The curvature of the energy in N for the Bose–Hubbard model on a pentagon

The bonds ⟨ij⟩ are 1–2, 1–5, 2–3, 3–4, 4–5. N bosons have H = −Σ t(bᵢ†bⱼ + bⱼ†bᵢ) + Σ U nᵢ(nᵢ − 1)/2. With E(N) the lowest eigenvalue, is G = E(N + 1) + E(N − 1) − 2E(N) positive?
  (a) N = 2; t = 3; U = 20
  (b) N = 2; t = 1; U = 20
  (c) N = 2; t = 1; U = −2

Bounds are rounded outwards (lower ones down, upper ones up). Percentages come from the rounded numbers as printed.

(a) Take N = 1. Use the symmetric wavefunction ψ of the N positions, labelled by the sites' occupations. A hop from a site with n bosons then carries a factor n. No off-diagonal element is positive, so by Perron–Frobenius some ground state is nonnegative and has every symmetry. Up to the site permutations (1 2 3 4 5) and (1 2)(3 5), the amplitudes (with their weights) are ψ₁ on 10000 (5). The weight w counts the configurations that share an amplitude, times N!/Π nᵢ!. H is symmetric for the squared norm Σ wψ², and ⟨H⟩ = Σ wψ(Hψ)/Σ wψ². On the amplitudes, H acts as
  (Hψ)₁ = −6ψ₁
So E(1) = −6.

Take N = 2. The amplitudes (with their weights) are ψ₁ on 20000 (5), ψ₂ on 11000 (10), ψ₃ on 10100 (10). Now
  (Hψ)₁ = 20ψ₁ − 12ψ₂
  (Hψ)₂ = −6ψ₁ − 6ψ₃
  (Hψ)₃ = −6ψ₂ − 6ψ₃
For any positive ψ, the lowest level is a weighted average of the entry-by-entry ratios Hψ/ψ, as the overlap of ψ with that nonnegative ground state shows. So the least ratio is a lower bound (Barta), while ⟨H⟩ is an upper bound. ψ = (5, 12, 16) gives Hψ = (−44, −126, −168), with ratios −8.8, −10.5, −10.5. The least gives E(2) ≥ −21/2 = −10.5, and ⟨H⟩ = (−1100 − 15120 − 26880)/(125 + 1440 + 2560) = −1724/165 ≤ −10.4484.

Take N = 3. The amplitudes (with their weights) are ψ₁ on 30000 (5), ψ₂ on 21000 (30), ψ₃ on 20100 (30), ψ₄ on 11100 (30), ψ₅ on 11010 (30). Now
  (Hψ)₁ = 60ψ₁ − 18ψ₂
  (Hψ)₂ = −3ψ₁ + 14ψ₂ − 3ψ₃ − 6ψ₄
  (Hψ)₃ = −3ψ₂ + 17ψ₃ − 6ψ₄ − 6ψ₅
  (Hψ)₄ = −6ψ₂ − 6ψ₃ − 6ψ₅
  (Hψ)₅ = −6ψ₃ − 6ψ₄ − 6ψ₅
ψ = (2, 7, 12, 24, 32) gives Hψ = (−6, −88, −153, −306, −408), with ratios of about −3, −12.57, −12.75, −12.75, −12.75. The least gives E(3) ≥ −51/4 = −12.75, and ⟨H⟩ = (−60 − 18480 − 55080 − 220320 − 391680)/(20 + 1470 + 4320 + 17280 + 30720) ≤ −12.7414.

Hence G ≥ −12.75 − 6 − 2·(−10.4484) = 2.1468 and G ≤ −12.7414 − 6 − 2·(−10.5) = 2.2586, a range of 5.2% of the uncertified numerical value 2.161. So G > 0, and at any chemical potential μ strictly between −4.4484 and −2.3016, E − μN is lower at N = 2 than at 1 or 3.

(b) Take N = 1. Up to the site permutations (1 2 3 4 5) and (1 2)(3 5), the amplitudes (with their weights) are ψ₁ on 10000 (5). Now
  (Hψ)₁ = −2ψ₁
So E(1) = −2.

Take N = 2. The amplitudes (with their weights) are ψ₁ on 20000 (5), ψ₂ on 11000 (10), ψ₃ on 10100 (10). Now
  (Hψ)₁ = 20ψ₁ − 4ψ₂
  (Hψ)₂ = −2ψ₁ − 2ψ₃
  (Hψ)₃ = −2ψ₂ − 2ψ₃
ψ = (5, 27, 40) gives Hψ = (−8, −90, −134), with ratios of about −1.6, −3.33, −3.35. The least gives E(2) ≥ −3.35, and ⟨H⟩ = (−200 − 24300 − 53600)/(125 + 7290 + 16000) ≤ −3.3354.

Take N = 3. The amplitudes (with their weights) are ψ₁ on 30000 (5), ψ₂ on 21000 (30), ψ₃ on 20100 (30), ψ₄ on 11100 (30), ψ₅ on 11010 (30). Now
  (Hψ)₁ = 60ψ₁ − 6ψ₂
  (Hψ)₂ = −ψ₁ + 18ψ₂ − ψ₃ − 2ψ₄
  (Hψ)₃ = −ψ₂ + 19ψ₃ − 2ψ₄ − 2ψ₅
  (Hψ)₄ = −2ψ₂ − 2ψ₃ − 2ψ₅
  (Hψ)₅ = −2ψ₃ − 2ψ₄ − 2ψ₅
ψ = (1, 2, 4, 17, 25) gives Hψ = (48, −3, −10, −62, −92), with ratios of about 48, −1.5, −2.5, −3.65, −3.68. The least gives E(3) ≥ −3.68, and ⟨H⟩ = (240 − 180 − 1200 − 31620 − 69000)/(5 + 120 + 480 + 8670 + 18750) ≤ −3.6310.

Hence G ≥ −3.68 − 2 − 2·(−3.3354) = 0.9908 and G ≤ −3.631 − 2 − 2·(−3.35) = 1.069, a range of 7.6% of the numerical value 1.031. So G > 0, and at any chemical potential μ strictly between −1.3354 and −0.3446, E − μN is lower at N = 2 than at 1 or 3.

(c) Take N = 1. Up to the site permutations (1 2 3 4 5) and (1 2)(3 5), the amplitudes (with their weights) are ψ₁ on 10000 (5). Now
  (Hψ)₁ = −2ψ₁
So E(1) = −2.

Take N = 2. The amplitudes (with their weights) are ψ₁ on 20000 (5), ψ₂ on 11000 (10), ψ₃ on 10100 (10). Now
  (Hψ)₁ = −2ψ₁ − 4ψ₂
  (Hψ)₂ = −2ψ₁ − 2ψ₃
  (Hψ)₃ = −2ψ₂ − 2ψ₃
ψ = (20, 13, 10) gives Hψ = (−92, −60, −46), with ratios of about −4.6, −4.62, −4.6. The least gives E(2) ≥ −60/13 ≥ −4.6154, and ⟨H⟩ = (−9200 − 7800 − 4600)/(2000 + 1690 + 1000) = −2160/469 ≤ −4.6055.

Take N = 3. The amplitudes (with their weights) are ψ₁ on 30000 (5), ψ₂ on 21000 (30), ψ₃ on 20100 (30), ψ₄ on 11100 (30), ψ₅ on 11010 (30). Now
  (Hψ)₁ = −6ψ₁ − 6ψ₂
  (Hψ)₂ = −ψ₁ − 4ψ₂ − ψ₃ − 2ψ₄
  (Hψ)₃ = −ψ₂ − 3ψ₃ − 2ψ₄ − 2ψ₅
  (Hψ)₄ = −2ψ₂ − 2ψ₃ − 2ψ₅
  (Hψ)₅ = −2ψ₃ − 2ψ₄ − 2ψ₅
ψ = (32, 12, 7, 6, 5) gives Hψ = (−264, −99, −55, −48, −36), with ratios of about −8.25, −8.25, −7.86, −8, −7.2. The least gives E(3) ≥ −33/4 = −8.25, and ⟨H⟩ = (−42240 − 35640 − 11550 − 8640 − 5400)/(5120 + 4320 + 1470 + 1080 + 750) ≤ −8.1216.

Hence G ≥ −8.25 − 2 − 2·(−4.6055) = −1.039 and G ≤ −8.1216 − 2 − 2·(−4.6154) = −0.8908, a range of 16% of the numerical value −0.936. So G < 0, and N = 2 minimizes E − μN at no chemical potential μ.